Magnetization steps of spins 1 on a decagonal prism

All 20 sites have spin s = 1. H = Σ J Sᵢ·Sⱼ over 30 bonds:
J = 3 on the path 1–2–…–10, the path 11–12–…–20, 1–10, 11–20
J = 2 on 1–11, 2–12, 3–13, 4–14, 5–15, 6–16, 7–17, 8–18, 9–19, 10–20
Bound the lowest energy E(S) of each total spin. With M the total Sᶻ, which M are provably the ground state's in H − hM?

Bounds on E(S) are rounded outwards (lower ones down, upper ones up). Gaps, steps and percentages come from the printed numbers.

The polarized state has E(20) = 20×3 + 10×2 = 80. A magnon Σ uᵢS⁻ᵢ lowers this by ε if εuᵢ = Σⱼ J sⱼ(uᵢ − uⱼ). Here Σⱼ J sⱼ is 8 on every site, which leads to ε(ε − 4)(ε − 12)(ε − 16)(ε² − 9ε + 9)²(ε² − 15ε + 45)²(ε² − 17ε + 61)²(ε² − 23ε + 121)² = 0. The largest ε is 16. With each spin split into 2s spins 1/2, magnons are bosons whose hard cores and SᶻSᶻ repulsion (J > 0) only raise the energy, so E(20 − k) ≥ 80 − 16k, and ε is the saturation field. A mode with this ε has u = 1 on {1,3,5,7,9,12,14,16,18,20} and −1 on {2,4,6,8,10,11,13,15,17,19}.

For S = 5, split H − 2M into solvable pieces and their symmetry images, whose minima add up to a lower bound. S(A) sums the spins on the sites A, and a ⊗ b → c gives the sizes of two spins and of their sum. M′ is a piece's own M:
  S₁·S₂ − M′ is least at 1 ⊗ 1 → 0: −2 − 1×0 = −2 [20 images]
  S₁·S(2,10,11) is least at 1 ⊗ 3 → 2: −4 [20 images]
Bonds in several pieces get their full J: 3×1 = 3 on 1–2; 2×1 = 2 on 1–11 (and bonds equivalent by symmetry). The pieces' fields total 2×1 = 2 on every site. The sum is −20×2 − 20×4 = −120, so at M = S, E(S) ≥ −120 + 2S.

A moment bound minimizes ⟨H⟩ requiring only ⟨O†O⟩ ≥ 0 for spin polynomials O of a given degree (at degree 3, scalars and vectors on connected sites), and that S² acts as S(S+1) in the moments used. From degree 2 it also uses two facts about a sector's lowest state: ⟨[H, Sᵢ·Sⱼ×Sₖ]⟩ = 0, and ⟨[O, [H, O]]⟩ ≥ 0 for O = Σ c Sᵢ·Sⱼ. At S = 5 the sizes are 11 (<0.1 s), 554 (2 s) and 1419 (8 s) moments. Certified bounds on E(S), with the pieces retuned for each S:
S | multiplets | magnons ≥ | pieces ≥ | degree 1 ≥ | degree 2 ≥ | degree 3 ≥ | trial ≤
19 | 19 | 64.00 | 64.00 | −8.01 | 63.09 | 63.97 | 64.00
18 | 190 | 48.00 | 48.00 | −23.21 | 46.98 | 48.20 | 48.45
17 | 1310 | 32.00 | 32.00 | −37.61 | 31.67 | 33.07 | 33.52
16 | 6935 | 16.00 | 16.00 | −51.21 | 17.17 | 18.71 | 19.28
15 | 29,849 | 0.00 | 0.00 | −64.01 | 3.46 | 5.09 | 5.75
14 | 108,186 | −16.00 | −14.00 | −76.01 | −9.44 | −7.77 | −7.03
13 | 338,010 | −32.00 | −28.00 | −87.21 | −21.54 | −19.86 | −19.05
12 | 925,395 | −48.00 | −42.00 | −97.61 | −32.81 | −31.16 | −30.31
11 | 2,246,465 | −64.00 | −56.00 | −107.21 | −43.26 | −41.67 | −40.78
10 | 4,877,300 | −80.00 | −70.00 | −116.01 | −52.89 | −51.37 | −50.46
9 | 9,528,500 | −96.00 | −78.00 | −124.01 | −61.68 | −60.26 | −59.34
8 | 1.7×10⁷ | −112.00 | −86.00 | −131.21 | −69.63 | −68.33 | −67.40
7 | 2.7×10⁷ | −128.00 | −94.00 | −137.61 | −76.73 | −75.56 | −74.64
6 | 3.9×10⁷ | −144.00 | −102.00 | −143.21 | −82.97 | −81.94 | −81.04
5 | 5.1×10⁷ | −160.00 | −110.00 | −148.01 | −88.35 | −87.44 | −86.59
4 | 5.9×10⁷ | −176.00 | −110.00 | −152.01 | −92.85 | −92.06 | −91.27
3 | 6.1×10⁷ | −192.00 | −110.00 | −155.21 | −96.46 | −95.75 | −95.06
2 | 5.4×10⁷ | −208.00 | −110.00 | −157.61 | −99.15 | −98.51 | −97.95
1 | 3.7×10⁷ | −224.00 | −110.00 | −159.21 | −100.92 | −100.29 | −99.89
0 | 1.3×10⁷ | −240.00 | −110.00 | −160.01 | −101.78 | −101.14 | −100.88

Relative to the spectrum's width, about 80 + 100.88 = 180.88, the worst gaps to the trial energies are 77% for magnons (at S = 0), 13% for pieces (at S = 5), 40% for degree 1 (at S = 19), 1.4% for degree 2 (at S = 12) and 0.51% for degree 3 (at S = 8).

M = S is lowest wherever its trial energy − hS is below the lower bound − hS′ of every other spin S′. That proves these steps below saturation:
  M = 0 between h = 0 and −100.29 + 100.88 = 0.59
  M = 1 between h = −99.89 + 101.14 = 1.25 and −98.51 + 99.89 = 1.38
  M = 18 between h = 48.45 − 33.07 = 15.38 and 64 − 48.45 = 15.55
  M = 19 between h = 64 − 48.2 = 15.8 and 80 − 64 = 16
The widest of these, at M = 0, spans 3.7% of the saturation field. The table leaves M = 2, 3, 4, 5, 6, 7, 8, 9, 10, 11, 12, 13, 14, 15, 16 and 17 undecided. The graph is bipartite, so Lieb–Mattis gives S = 0 at h = 0 without any numerics.